Weighted clusters for the spin-1 Heisenberg model on the anisotropic triangular lattice, J = (1, 0.3)

Spins 1 sit on the infinite anisotropic triangular lattice. Its 2D cell has one site (A), and A(0,1) is A shifted by (0,1) cells. Each cell's three bonds form two symmetry classes:
class 1, J₁ = 1: A–A(0,1), A–A(1,−1) (making a connected net)
class 2, J₂ = 0.3: A–A(1,0) (making chains)
H = Σ J Sᵢ·Sⱼ counts each bond once, with ħ = 1. Bound the ground-state energy per site, e.

Bounds are rounded outwards (lower ones down, upper ones up), and a tiny safety margin can shift even round values. Gaps and percentages come from the printed numbers.

Let c₁, c₂ be the means of ⟨S·S⟩ over each class. Then e = 2c₁ + 0.3 c₂. Adding angular momenta shows 4c₁ ≥ −5 on a four-arm star (A, A(0,1), A(0,−1), A(1,−1), A(−1,1)) and 2c₁ + c₂ ≥ −3 on a triangle (A, A(1,0), A(0,1)). Multiplying by 0.35 and 0.3 and summing gives e ≥ −2.6500.

Any state bounds e from above. These repeat a unit along the given cell vectors, perhaps with commuting or disjoint gates on top, so that interval arithmetic can evaluate them on the infinite lattice.
optimized unit | repeated by | e ≤
two unentangled spins | (1,0) (1,−2) | −1.7 + 10⁻⁶
two spins with 6 commuting gates exp(−iθSᶻSᶻ), one a bond, in local axes | (1,0) (1,−2) | −1.9866
two 9-site clusters | (5,−2) (1,−4) | −1.9328
two 9-site clusters joined by six 3-site gates | (5,−2) (1,−4) | −2.0343

For Anderson's cluster bound, spread one cell's total couplings, 2 for c₁ and 0.3 for c₂, over the matching terms in a cluster, to make an operator W. Averaged over its symmetry copies, ⟨W⟩ = e in the ground state, so e ≥ λ for its lowest eigenvalue λ. The weights can be tuned, and other terms added with weights that cancel over equivalent places, since neither changes that average. These are six of 36 clusters tried with tuned weights, each the best trade-off of bound and simplicity in its size range, except V, picked as a weaker contrast:
I, a triangle: A, A(1,0), A(0,1)
II, A with four of its six neighbours: A, A(0,1), A(0,−1), A(1,−1), A(−1,1)
III, A with four of its six neighbours and two further sites: A, A(0,1), A(0,−1), A(1,−1), A(−1,1), A(1,−2), A(−1,2)
IV, a class-2 bond with six of its eight neighbours: A, A(1,0), A(0,1), A(1,−1), A(0,−1), A(1,1), A(−1,1), A(2,−1)
V, a class-2 bond with six of its eight neighbours: A, A(1,0), A(−1,0), A(2,0), A(0,−1), A(1,1), A(−1,1), A(2,−1)
VI, a class-2 bond with its eight neighbours: A, A(1,0), A(0,1), A(1,−1), A(−1,0), A(2,0), A(0,−1), A(1,1), A(−1,1), A(2,−1)

The table has certified lower bounds on e, with the number of free weights in brackets. The gap is from a row's best bound to the best trial state's energy, relative to that energy's magnitude, 2.0343.
cluster | sites | bonds by class | equal weights | tuned weights | added pair terms | added four-site terms | gap | seconds
I | 3 | 2+1 | −2.7001 | none free | none free | not run | 33% | <0.1
II | 5 | 4+2 | −2.2001 | none free | none free | none free | 8.2% | <0.1
III | 7 | 8+2 | −2.3723 | −2.2001 (1) | −2.2001 (4) | none free | 8.2% | 0.4
IV | 8 | 8+5 | −2.1978 | −2.1644 (2) | −2.1638 (6) | −2.1638 (9) | 6.4% | 0.9
V | 8 | 8+3 | −2.8230 | −2.5154 (2) | −2.5064 (6) | none free | 23% | 0.5
VI | 10 | 12+7 | −2.3442 | −2.1644 (4) | −2.1605 (14) | not run | 6.2% | 11
On VI, tuned weights close 58% of the gap from −2.3442 and added pair terms 1.3%. The 7 sites of III beat the 8 of V by 0.3063.

Number the sites of IV from 1 to 8. Each row's terms share its weight evenly.
for | terms | equal weight | mean in a ground state of that W | tuned weight
c₁ | 1–3, 1–4, 2–3, 2–4 | 1 | −1.197 | 0.936
c₁ | 1–5, 1–7, 2–6, 2–8 | 1 | −1.274 | 1.064
c₂ | 1–2 | 0.06 | 0.764 | −0.217
c₂ | 3–6, 3–7, 4–5, 4–8 | 0.24 | 0.948 | 0.517
Equal weights let c₁ be −1.274 on 1–5 but −1.197 on the equivalent 1–3. Tuning gives these two terms the weights 0.27 and 0.23, and both means become −1.213 in a mixture of the tuned W's lowest states. For total Sᶻ = 2, 3, 4, 5, 6, W's lowest levels are −2.1644, −2.1644, −2.1644, −1.3099, −0.2928, and no other sector goes below the least of them. With these rounded weights, interval Cholesky factorization proves W ≥ −2.1644, so e ≥ −2.1644.

The best lower bound is the table's entry for VI with added pair terms, whose certificate isn't printed. So −2.1605 ≤ e ≤ −2.0343, which is 0.3343 to 0.4605 below the unentangled state's −1.7. Diagonalizing 12 sites with periods (3,0) (2,−4) gives an uncertified −2.1593.
uncertified mean | optimum of cluster VI | best trial state | difference × coefficient in e
c₁ | −1.2105 | −1.1466 | 0.1278
c₂ | 0.8685 | 0.8630 | −0.0017
The last column adds up to 0.1261, which differs from cluster VI's gap of 0.1262 owing to rounding.

Retuning cluster IV, without added terms, at other values of J₂ gives these bounds, beside its uncertified means:
J₂ | e ≥ | c₁ | c₂
−0.3 | −2.7157 | −1.22 | 0.95
−0.1 | −2.5273 | −1.22 | 0.93
0.1 | −2.3428 | −1.22 | 0.91
0.5 | −1.9969 | −1.20 | 0.80
0.7 | −1.9789 | −0.86 | −0.38
1.1 | −2.1833 | −0.64 | −0.82
Used as a trial state at another J₂, the original ground state has energy e + (c₂)(J₂ − 0.3), which can't be below that row's bound. Since e ≤ −2.0343, J₂ = 0.5 gives c₂ ≥ (−1.9969 + 2.0343)/0.2 ≥ 0.187.